Lowest level of a polyomino of 19 squares with repulsive walls

· · · · A · · ·
· B C D E F G H
I J K L M · · ·
N O P Q R · · ·
· S · · · · · ·

In the union of these 19 unit squares, a particle has the energy ∫|∇ψ|² + ∮αψ², so that ∂ψ/∂n + αψ = 0 on the boundary. Here α = 0.5 on every wall. Bound the lowest eigenvalue λ, in the continuum. How does λ respond to a change of one wall?

Bounds are rounded outwards (lower ones down, upper ones up). Gaps come from the printed bounds.

A constant ψ gives λ ≤ (0.5×26)/19 = 13/19. Along a straight run of squares, the energy per unit probability is at least the lowest level of an interval with the same length and end coefficients.

direction | runs | length | α at the ends | level ≥
along x | A, S | 1 | 0.5, 0.5 | 0.9219
along x | BCDEFGH | 7 | 0.5, 0.5 | 0.0876
along x | IJKLM, NOPQR | 5 | 0.5, 0.5 | 0.1386
along y | AEMR, BJOS | 4 | 0.5, 0.5 | 0.1850
along y | CKP, DLQ | 3 | 0.5, 0.5 | 0.2644
along y | F, G, H | 1 | 0.5, 0.5 | 0.9219
along y | IN | 2 | 0.5, 0.5 | 0.4267

No square's two runs are cheaper than B's, so slicing gives λ ≥ 0.2726.

From above, try a piecewise bilinear ψ with these corner values:

 ·  ·  ·  ·  5  5  ·  ·  ·
 · 10 13 14 11  8  5  2  1
 8 13 18 19 16 10  4  2  1
10 15 18 19 17 12  ·  ·  ·
 8 11 13 14 13  9  ·  ·  ·
 ·  7  6  ·  ·  ·  ·  ·  ·

Summed over A to S, ∫|∇ψ|² = (144 + 196 + 156 + 204 + 204 + 132 + 40 + 6 + 174 + 106 + 6 + 40 + 196 + 154 + 160 + 156 + 136 + 196 + 192)/6 = 433 and ∫ψ² = (1962 + 6658 + 9294 + 8202 + 4656 + 1704 + 400 + 84 + 4848 + 9268 + 12324 + 11362 + 6904 + 4432 + 7390 + 9294 + 8998 + 5950 + 3174)/36 = 9742/3. The integral of ψ² is 6503/3 where α = 0.5. So λ ≤ 9101/19484 ≤ 0.4672.

Hersch's method gives each shared edge its own number p, and adds p∫ψ² over that edge to the energy on one side and −p∫ψ² on the other, which changes nothing in total. Each square then separates into intervals with these Robin coefficients at their ends (α at walls), and λ is at least the lowest square's level. The table gives each interval's two coefficients and its ground state, with rounded constants and coordinates measured within the square, and adds up the exact levels, each rounded down.

square | x ends: ground state | y ends: ground state | level ≥
A | (0.5, 0.5): cos(0.960x − 0.48) | (−0.636, 0.5): cosh(0.689(1−y) + 0.92) | 0.9219 − 0.4749 = 0.4470
B | (0.5, −0.158): cos(0.485x − 0.80) | (−0.177, 0.5): cos(0.460y + 0.37) | 0.2356 + 0.2114 = 0.4470
C | (0.158, 0.045): cos(0.443x − 0.34) | (−0.146, 0.5): cos(0.501y + 0.28) | 0.1966 + 0.2508 = 0.4474
D | (−0.045, 0.281): cos(0.455x + 0.099) | (−0.154, 0.5): cos(0.491y + 0.30) | 0.2068 + 0.2407 = 0.4475
E | (−0.281, 0.685): sin(0.431(1−x) + 0.56) | (−0.206, 0.636): cos(0.511y + 0.38) | 0.1861 + 0.2609 = 0.4470
F | (−0.685, 0.675): cosh(0.688(1−x) + 2.3) | (0.5, 0.5): cos(0.960y − 0.48) | −0.4740 + 0.9219 = 0.4479
G | (−0.675, 0.636): cosh(0.689(1−x) + 1.6) | (0.5, 0.5): cos(0.960y − 0.48) | −0.4743 + 0.9219 = 0.4476
H | (−0.636, 0.5): cosh(0.689(1−x) + 0.92) | (0.5, 0.5): cos(0.960y − 0.48) | −0.4749 + 0.9219 = 0.4470
I | (0.5, −0.379): sinh(0.257x + 0.57) | (0.077, 0.5): cos(0.716y − 0.11) | −0.0659 + 0.5132 = 0.4473
J | (0.379, −0.142): cos(0.412x − 0.74) | (0.108, 0.177): cos(0.527y − 0.20) | 0.1696 + 0.2772 = 0.4468
K | (0.142, 0.038): cos(0.418x − 0.33) | (0.133, 0.146): cos(0.522y − 0.25) | 0.1747 + 0.2725 = 0.4472
L | (−0.038, 0.235): cos(0.420x + 0.090) | (0.123, 0.154): cos(0.520y − 0.23) | 0.1763 + 0.2705 = 0.4468
M | (−0.235, 0.5): cos(0.368x + 0.57) | (0.116, 0.206): cos(0.558y − 0.20) | 0.1354 + 0.3117 = 0.4471
N | (0.5, −0.253): cos(0.334x − 0.98) | (0.5, −0.077): cos(0.580y − 0.71) | 0.1112 + 0.3360 = 0.4472
O | (0.253, −0.154): cos(0.241x − 0.81) | (0.636, −0.108): cos(0.624y − 0.80) | 0.0581 + 0.3890 = 0.4471
P | (0.154, 0.032): cos(0.424x − 0.35) | (0.5, −0.133): cos(0.517y − 0.77) | 0.1796 + 0.2672 = 0.4468
Q | (−0.032, 0.217): cos(0.409x + 0.078) | (0.5, −0.123): cos(0.529y − 0.76) | 0.1676 + 0.2796 = 0.4472
R | (−0.217, 0.5): cos(0.399x + 0.50) | (0.5, −0.116): cos(0.537y − 0.75) | 0.1593 + 0.2883 = 0.4476
S | (0.5, 0.5): cos(0.960x − 0.48) | (0.5, −0.636): cosh(0.689y + 0.92) | 0.9219 − 0.4749 = 0.4470

Hence λ ≥ 0.4468, set by J, L and P. Subdividing tightens this. Each row below uses the optimal p on its grid for the lower bound, and Rayleigh–Ritz with piecewise biquadratic functions for the upper one. Graded parts grow as 1:3:5:… from both ends.

parts per side | numbers p | functions | lower | upper | gap/upper | time
1 | 25 | 103 | 0.4472 | 0.4503 | 0.69% | 10 ms
2 equal | 126 | 357 | 0.4484 | 0.4499 | 0.33% | 20 ms
4 graded | 556 | 1321 | 0.44928 | 0.44967 | 0.087% | 60 ms
8 graded | 2328 | 5073 | 0.44952 | 0.44964 | 0.027% | 0.2 s
16 graded | 9520 | 19873 | 0.449599 | 0.449626 | 0.0060% | 1.2 s

With a single wall changed, the same two methods give these enclosures of λ, for seven of the 16 walls.

wall | α | lower | upper
bottom of PQR | 0.5 → 0 | 0.3419 | 0.3421
left of IN | 0.5 → 0 | 0.4039 | 0.4041
bottom of S | 0.5 → 0 | 0.4393 | 0.4394
top of BCD | 0.5 → 0 | 0.3434 | 0.3436
left of A | 0.5 → 0 | 0.4386 | 0.4388
right of A | 0.5 → 0 | 0.4404 | 0.4406
top of FGH | 0.5 → 0 | 0.4332 | 0.4334